Sharing out the kinetic energy in LiH₆⁸⁺ as a piece of the body-centred cubic lattice

Nuclei 1–7, of charges 1, 1, 1, 1, 1, 3, 1, are fixed at (0,0,1), (0,2,1), (1,1,0), (1,3,2), (2,0,1), (2,2,1) and (3,1,2), in units of 0.5/√3. An electron in ℝ³, at distances r₁, …, r₇ from them, has H = −½Δ − 1/r₁ − … − 1/r₅ − 3/r₆ − 1/r₇ in atomic units. How well do fragments of fewer than 7 nuclei bound its ground energy E from below?

Bounds are rounded outwards (lower ones down, upper ones up). Gaps, and the percentages of them closed, come from the printed bounds.

The point group Cs makes the sites within {2,5} and {4,7} equivalent. The distances are
site | to 1 | to 2 | to 3 | to 4 | to 5 | to 6 | to 7
1 | 0 | 0.577 | 0.5 | 0.957 | 0.577 | 0.816 | 0.957
2 | 0.577 | 0 | 0.5 | 0.5 | 0.816 | 0.577 | 0.957
3 | 0.5 | 0.5 | 0 | 0.816 | 0.5 | 0.5 | 0.816
4 | 0.957 | 0.5 | 0.816 | 0 | 0.957 | 0.5 | 0.816
6 | 0.816 | 0.577 | 0.5 | 0.5 | 0.577 | 0 | 0.5

If H is an average of Hamiltonians with charges on fewer sites, E is at least the average of their ground energies, since H's ground state is a trial state for each of these fragments. If each fragment's weight is shared among its images under Cs, it's enough to match the total charges 1 on {1}, 2 on {2,5}, 1 on {3}, 2 on {4,7} and 3 on {6}. Single atoms do best with charge 9 each and the weights 1/9, 2/9, 1/9, 2/9 and 1/3, which gives E ≥ −40.5. For more sites, a search with linear programs picks weights, and charges in steps of 0.5. Beyond pairs it skips some sets of sites, favouring the most spread out. Pairs are certified in spheroidal coordinates, larger fragments by Birman–Schwinger.

With nearest-neighbour pairs:
−½Δ − 6/r₁ − 3/r₃ (sites 0.5 apart) ≥ −24.26, weight 1/6
−½Δ − 6/r₂ − 3/r₄ (sites 0.5 apart) ≥ −24.26, weight 1/3
−½Δ − 3/r₃ − 6/r₆ (sites 0.5 apart) ≥ −24.26, weight 1/6
−½Δ − 3/r₄ − 6/r₆ (sites 0.5 apart) ≥ −24.26, weight 1/3
The charges add up: (1/6)(6) = 1 on {1}; (1/3)(6) = 2 on {2,5}; (1/6)(3) + (1/6)(3) = 1 on {3}; (1/3)(3) + (1/3)(3) = 2 on {4,7}; (1/6)(6) + (1/3)(6) = 3 on {6}. So E ≥ −(1/6)(24.26) − (1/3)(24.26) − (1/6)(24.26) − (1/3)(24.26) ≥ −24.26.

With all pairs:
−½Δ − 4.5/r₁ − 5/r₆ (sites 0.816 apart) ≥ −18.53, weight 2/9
−½Δ − 4/r₂ − 4.5/r₆ (sites 0.577 apart) ≥ −18.23, weight 34/81
−½Δ − 5/r₂ − 5/r₇ (sites 0.957 apart) ≥ −18.43, weight 26/405
−½Δ − 4.5/r₃ − 4.5/r₄ (sites 0.816 apart) ≥ −16.76, weight 2/9
−½Δ − 4.5/r₄ − 4.5/r₇ (sites 0.816 apart) ≥ −16.76, weight 1/27
−½Δ − 5/r₄ − 5/r₇ ≥ −19.73, weight 14/405
The charges add up: (2/9)(4.5) = 1 on {1}; (34/81)(4) + (26/405)(5) = 2 on {2,5}; (2/9)(4.5) = 1 on {3}; (26/405)(5) + (2/9)(4.5) + (1/27)(9) + (14/405)(10) = 2 on {4,7}; (2/9)(5) + (34/81)(4.5) = 3 on {6}. So E ≥ −(2/9)(18.53) − (34/81)(18.23) − (26/405)(18.43) − (2/9)(16.76) − (1/27)(16.76) − (14/405)(19.73) ≥ −17.99.

With triples:
−½Δ − 3/r₁ − 2.5/r₄ − 3.5/r₆ (sites 0.957, 0.816, 0.5 apart) ≥ −15.27, weight 92/1005
−½Δ − 4.5/r₁ − 5/r₆ (sites 0.816 apart) ≥ −18.53, weight 54/335
−½Δ − 2.5/r₂ − 2.5/r₅ − 3.5/r₆ (sites 0.816, 0.577, 0.577 apart) ≥ −15.27, weight 2/5
−½Δ − 4/r₃ − 3.5/r₄ − 3.5/r₇ (sites 0.816, 0.816, 0.816 apart) ≥ −17.98, weight 4/67
−½Δ − 4.5/r₃ − 4/r₄ − 4/r₇ ≥ −21.36, weight 34/201
−½Δ − 4/r₆ ≥ −8, weight 119/1005
The charges add up: (92/1005)(3) + (54/335)(4.5) = 1 on {1}; (2/5)(5) = 2 on {2,5}; (4/67)(4) + (34/201)(4.5) = 1 on {3}; (92/1005)(2.5) + (4/67)(7) + (34/201)(8) = 2 on {4,7}; (92/1005)(3.5) + (54/335)(5) + (2/5)(3.5) + (119/1005)(4) = 3 on {6}. So E ≥ −(92/1005)(15.27) − (54/335)(18.53) − (2/5)(15.27) − (4/67)(17.98) − (34/201)(21.36) − (119/1005)(8) ≥ −16.13.

With quadruples:
−½Δ − 1/r₁ − 1.5/r₂ − 1.5/r₅ − 4/r₆ (sites 0.577, 0.577, 0.816, 0.816, 0.577, 0.577 apart) ≥ −14.64, weight 6/13
−½Δ − 1.5/r₁ − 1/r₂ − 1/r₅ − 4/r₆ ≥ −13.47, weight 1/13
−½Δ − 1.5/r₁ − 1.5/r₂ − 1.5/r₅ − 4/r₆ ≥ −15.35, weight 1/13
−½Δ − 2/r₁ − 1.5/r₂ − 3.5/r₆ − 1.5/r₇ (sites 0.577, 0.816, 0.957, 0.577, 0.957, 0.5 apart) ≥ −14.28, weight 2/13
−½Δ − 4/r₃ − 3.5/r₄ − 3.5/r₇ (sites 0.816, 0.816, 0.816 apart) ≥ −17.98, weight 1/13
−½Δ − 4.5/r₃ − 4/r₄ − 4/r₇ ≥ −21.36, weight 2/13
The charges add up: (6/13)(1) + (1/13)(1.5) + (1/13)(1.5) + (2/13)(2) = 1 on {1}; (6/13)(3) + (1/13)(2) + (1/13)(3) + (2/13)(1.5) = 2 on {2,5}; (1/13)(4) + (2/13)(4.5) = 1 on {3}; (2/13)(1.5) + (1/13)(7) + (2/13)(8) = 2 on {4,7}; (6/13)(4) + (1/13)(4) + (1/13)(4) + (2/13)(3.5) = 3 on {6}. So E ≥ −(6/13)(14.64) − (1/13)(13.47) − (1/13)(15.35) − (2/13)(14.28) − (1/13)(17.98) − (2/13)(21.36) ≥ −15.84.

All 7 nuclei together, with 9 Sturmian shells each, give −15.002 ≤ E ≤ −14.970 in 1.4 s. Gaps are measured from −14.970.
fragments | site sets tried | lower | gap/(−E) | previous gap closed | added time
atoms | 5 | −40.5 | 171% | – | –
nearest-neighbour pairs | 5 | −24.26 | 62% | 64% | 0.5 s
all pairs | 13 | −17.99 | 20% | 67% | 0.6 s
triples | 11 | −16.13 | 7.7% | 62% | 19 s
quadruples | 9 | −15.84 | 5.8% | 25% | 23 s

By weight, the chosen pairs are 0.725 apart, against 0.677 over all 21 pairs. Searching again without one pair and its equivalents takes −17.99 to −18.68 for {1,6}, −18.19 for {2,6}, −18.07 for {2,7}, −18.04 for {3,4} and −18.00 for {4,7}. The pair bound lets each fragment choose its own state, with these uncertified moments:
state | ⟨−½Δ⟩ | ⟨1/r⟩ at 1 | ⟨1/r⟩ at 2,5 | ⟨1/r⟩ at 3 | ⟨1/r⟩ at 4,7 | ⟨1/r⟩ at 6
{1,6}, charges 4.5, 5 | 11.0 | 1.90 | – | – | – | 4.20
{2,6}, charges 4, 4.5 | 9.86 | – | 2.81 | – | – | 3.75
{2,7}, charges 5, 5 | 11.0 | – | 2.94 | – | 2.94 | –
{3,4}, charges 4.5, 4.5 | 8.99 | – | – | 2.86 | 2.86 | –
{4,7}, charges 4.5, 4.5 | 8.99 | – | – | – | 2.86 | –
{4,7}, charges 5, 5 | 10.9 | – | – | – | 3.07 | –
all 7 | 6.1 | 1.46 | 1.90 | 2.15 | 1.87 | 3.31
On average they pay 10.0 of kinetic energy for 28.0 of attraction, where the real state pays 6.1 for 21.1.